Whole electrons as constraints: chlorotrifluoromethane (CClF₃) as the C–F1 bond stretches, (8e, 8o)

The model geometry is C3v, with these bond lengths in Å: each C–F 1.32; C–Cl 1.77. Angle: F1–C–F2 108°. From there C–F1 is set to r = 1.32, 1.9, 2.2 and 2.6 Å, the pieces moving rigidly. At each point H is the Coulomb Hamiltonian of 8 electrons in the 8 active orbitals of a ¹A′ CASSCF/6-31G solution, with 21 inner orbitals (14 a′, 7 a″) kept full. This finite model is defined by its integrals in double precision, and its lower bounds say nothing about the continuum.

The active orbitals are rotated to diagonalize their Löwdin population on one side of the bond, A (F1), assigned to A if that exceeds ½, and made natural within each side. At 2.6 Å, A has orbital 1 of these (Cs labels):
1 (a′): F1 2p
2 (a′): σ(C–F2, C–F3); F2/F3 2p 61%, C 2s 30%
3 (a″): σ(C–F2, C–F3); F2/F3 2p 73%, C 2p 26%
4 (a′): σ(C–Cl); Cl 3p 53%, C 2p 31%
5 (a′): on C; C 2p 63%, C 2s 20%
6 (a′): σ*(C–Cl); Cl 3p 34%, C 2p 27%, C 2s 23%
7 (a′): σ*(C–F, C–Cl); C 2p 44%, F2/F3 2p 23%, non-valence 10%
8 (a″): σ*(C–F2, C–F3); C 2p 56%, F2/F3 2p 23%, non-valence 12%

E(r) is H's lowest singlet eigenvalue, in millihartree (mEh) from −795.617 hartree, and the stretching energy is E(2.6 Å) − E(1.32 Å). Do the density-matrix lower bounds share out fractions of an electron, and what does it buy to forbid that?

Energy bounds are rounded outwards (lower ones down, upper ones up). The gaps and percentages that follow come from the printed numbers.

⟨H⟩ is linear in the one- and two-electron density matrices (the moments), so its minimum under conditions that every state obeys is a lower bound, here certified in interval arithmetic. The minimizing moments are called the optimum. With annihilators a, occupations n = a†a and their total N, ⟨B†B⟩ ≥ 0 for any linear combination B of monomials aa (D), a†a† (Q) or a†a (G). For aaa (T1) or a†aa (T2), the three-electron terms cancel in ⟨B†B + BB†⟩ ≥ 0. The moments are spin-invariant, and obey the sum rules ⟨X(N − 8)⟩ = ⟨XS_z⟩ = 0 for X = 1 or a†a.

A count K, meaning a sum of occupations with integer coefficients, has integer eigenvalues, so ⟨(K − j)(K − j − 1)⟩ ≥ 0 for every whole j. This cut is linear in the moments. It says that if ⟨K⟩ has the fractional part f, then K's variance is at least f(1 − f), where G only asks for 0.

Full CI gives a numerically exact trial state Ψ, and a stretching energy of 125.006 mEh. Each lower bound below is followed by its gap to the trial energy, as a share of that. N_A counts the active electrons on A, and is listed by its mean and variance (rounded and uncertified).
r | E ≤ | N_A in Ψ | E ≥ by DQG | its N_A | E ≥ by DQG+T1+T2 | its N_A
1.32 Å | −0.127 | 1.315, 0.360 | −17.16 (14%) | 1.311, 0.353 | −0.377 (0.20%) | 1.315, 0.360
1.9 Å | 63.273 | 1.232, 0.237 | 43.92 (15%) | 1.229, 0.233 | 62.847 (0.34%) | 1.232, 0.237
2.2 Å | 100.970 | 1.123, 0.144 | 81.14 (16%) | 1.124, 0.143 | 100.527 (0.35%) | 1.124, 0.145
2.6 Å | 124.879 | 1.033, 0.046 | 105.24 (16%) | 1.035, 0.048 | 124.460 (0.34%) | 1.034, 0.047
At 2.6 Å neither optimum clearly breaks the cut for N_A, but other counts can still be too sharp.

At 2.6 Å, Ψ has the leading weights |12221000⟩ 0.912, |22220000⟩ 0.038, |12201200⟩ 0.0079, |02222000⟩ 0.0068 (digits are occupations), and the mean occupations 1.03, 1.98, 1.97, 1.97, 0.97, 0.03, 0.02, 0.02. The DQG optimum has 1.04, 1.97, 1.97, 1.96, 0.97, 0.04, 0.03, 0.03. A search over coefficients 0 and ±1 now adds, one at a time, cuts that are violated by over 0.001 (n with no arrow counts both spins). Each line describes the optimum under the cuts above it, only the first few are shown, and a sum marked ≈ was taken before rounding. From DQG, each line's cut is the best of up to six tried.

From DQG, where E ≥ 105.24:
K = n₂↑ + n₆↑ + n₇↑ has the mean 1.0212 and the variance 0.0190, below 0.0212×0.9788 = 0.0208 (in Ψ, 1.0188 and 0.0250). Imposing ⟨(K − 1)(K − 2)⟩ ≥ 0 gains next to nothing.
K = n₁ + n₄↑ + n₅ has the mean 2.9799 and the variance 0.0187, below 0.9799×0.0201 = 0.0197 (in Ψ, 2.9834 and 0.0211). Imposing ⟨(K − 2)(K − 3)⟩ ≥ 0 gains next to nothing.

The lower bounds after a few rounds of such cuts, with the share of each gap that the cut for N_A alone closes, and that all of them close (– if the search found none violated by over 0.001 at the start, or there was no gap):
r | DQG and cuts | N_A alone | all cuts | DQG+T1+T2 and cuts | N_A alone | all cuts
1.32 Å | −17.16 (14%) | – | – | −0.377 (0.20%) | – | –
1.9 Å | 43.92 (15%) | – | – | 62.847 (0.34%) | – | –
2.2 Å | 81.14 (16%) | – | 0% | 100.527 (0.35%) | – | –
2.6 Å | 105.26 (16%) | – | 0.1% | 124.460 (0.34%) | – | –

At 2.6 Å, DQG with cuts (2.1 s, the whole search included) is still looser than DQG+T1+T2 without (5.5 s). In this orbital space the stretching energy is at least 105.24 − (−0.127) = 105.367 mEh by DQG, and at least 124.460 − (−0.127) = 124.587 by DQG+T1+T2.